A four-state model of the C4–C5 spin correlation in [CH₂CHCHCHCHNH₂]⁺, bounded by hand

C₅H₈N⁺ is the planar all-trans zigzag CH₂–CH–CH–CH–CH–NH₂, numbered 1 to 6 in that order. Its chain bonds lie in the yz plane at ±30° to +y, with the even atoms towards +z, and all its angles are 120°. It has C1–C2 = 1.36, C2–C3 = 1.44, C3–C4 = 1.38, C4–C5 = 1.41, C5–N6 = 1.32, C–H = 1.09 and N–H = 1.01 Å. Take the Coulomb Hamiltonian Ĥ of 6 π electrons (38 more are frozen) in 6 orbitals: π₁² π₂² π₃² of Hartree–Fock (RHF) in cc-pVDZ, and the 3 virtual π combinations closest to the STO-3G space. A is the C4–C5 spin correlation, the scalar product of the π spins on the two atoms. Atomic orbitals are the valence STO-3G functions, projected on the active orbitals and Löwdin-orthogonalized.

Keep only the RHF determinant Φ and the normalized parts π₃² → π₄² of ĤΦ, π₃ → π₄ of AΦ and π₃² → π₅² of ĤΦ. In that order, rounding defines a finite model. With rows separated by semicolons, the energy above Φ's, in 0.01 Eh, is
H = [0, 5, 0, 6; 5, 54, −3, 10; 0, −3, 27, 0; 6, 10, 0, 79],
and A = −0.10895 + 0.001B, with
B = [0, −13, 96, 34; −13, 8, 92, 31; 96, 92, −67, −83; 34, 31, −83, 103].
Enclose ⟨B⟩ in the lowest eigenvector ψ of H, whose eigenvalue is E₀. Bounds are rounded outwards.

The bounds on s² and 2sΔ, and the second proof's energy U, are rounded up before they are used. Widths and the percentage come from the printed numbers.

Without its first row and column, H has Gershgorin discs that start at 54 − 3 − 10 = 41, 27 − 3 = 24 and 79 − 10 = 69. By interlacing, its second eigenvalue is at least β = 24. The discs of B give −338 ≤ B ≤ 251. A trial vector with mean energy U and variance σ² is within an angle of ψ whose sine s obeys s² ≤ σ²/(σ² + (β − U)²). If B has mean b and variance Δ² in it, splitting ψ along and across it gives b − 2sΔ − s²(b + 338) ≤ ⟨B⟩ ≤ b + 2sΔ + s²(251 − b).

Φ itself has U = b = 0, σ² = 5² + 6² = 61 and Δ² = 13² + 96² + 34² = 10541. So s² ≤ 61/(61 + 24²) ≈ 0.0958, 2sΔ ≤ 63.6, and ⟨B⟩ lies in [−96, 88].

First-order perturbation theory gives (1, −5/54, 0/27, −6/79), and 20 times that rounds to v = (20, −2, 0, −2). Then v·v = 408, Hv = (−22, −28, 6, −58) and Bv = (−42, −338, 1902, 412), so U = −268/408 ≈ −0.6569, σ² = 4668/408 − U² ≈ 11.010, b = −988/408 ≈ −2.422 and Δ² = 3903356/408 − b² ≈ 9561. So s² ≤ 11.010/(11.010 + 24.657²) ≈ 0.0178, 2sΔ ≤ 26.1, and ⟨B⟩ lies in [−35, 29].

Correcting each entry but the first by its residual over H_ii − U gives (20, −2 + 29.3/54.7, −6/27.7, −2 + 59.3/79.7), and 5 times that rounds to v = (100, −7, −1, −6). Then v·v = 10086, Hv = (−71, 65, −6, 56) and Bv = (−209, −1634, 9521, 2648), so U = −7885/10086 ≈ −0.781777, σ² = 12438/10086 − U² ≈ 0.62202, b = −34871/10086 ≈ −3.457 and Δ² = 100374982/10086 − b² ≈ 9940. So s² ≤ 0.62202/(0.62202 + 24.782²) ≈ 0.00102, 2sΔ ≤ 6.37, and ⟨B⟩ lies in [−11, 4].

A second proof needs no gap. If H + λB − L is positive, its mean in ψ gives λ⟨B⟩ ≥ L − E₀ ≥ L − U, with U = −0.7817 from the last v. Each L is just under the lowest eigenvalue of H + λB, found numerically, at the best of 12 round λ of each sign. For λ = 0.005 and L = −0.8144 that matrix is [0.8144, 4.935, 0.48, 6.17; 4.935, 54.8544, −2.54, 10.155; 0.48, −2.54, 27.4794, −0.415; 6.17, 10.155, −0.415, 80.3294]. Eliminating from the last row up, exactly but shown rounded, leaves [0.34049, 4.15501, 0.51188; 4.15501, 53.57064, −2.48754; 0.51188, −2.48754, 27.47726], then [0.33095, 4.20135; 4.20135, 53.34544], and finally 0.33095 − 4.20135²/53.34544 ≈ 7×10⁻⁵. All pivots are positive, so ⟨B⟩ ≥ (−0.8144 + 0.7817)/0.005 = −6.54.

For λ = −0.005 and L = −0.7828 that matrix is [0.7828, 5.065, −0.48, 5.83; 5.065, 54.7428, −3.46, 9.845; −0.48, −3.46, 28.1178, 0.415; 5.83, 9.845, 0.415, 79.2678]. Eliminating from the last row up, exactly but shown rounded, leaves [0.35401, 4.34092, −0.51052; 4.34092, 53.52006, −3.51154; −0.51052, −3.51154, 28.11563], then [0.34474, 4.27716; 4.27716, 53.08148], and finally 0.34474 − 4.27716²/53.08148 ≈ 0.0001. All pivots are positive, so ⟨B⟩ ≤ (−0.7828 + 0.7817)/(−0.005) = 0.22.

The second proof's interval is 2.2 times narrower than the first proof's best. Together they put ⟨B⟩ in [−6.54, 0.22], and this model's ⟨A⟩ in [−0.11549, −0.10873]. Diagonalization (uncertified) gives E₀ = −0.7903, a second eigenvalue of 26.7 against β = 24, and ⟨B⟩ = −3.139, of whose size the width is 215%. With all ¹A′ states of these orbitals, ⟨A⟩ would be −0.1149; the bounds cover neither the truncation nor the rounding.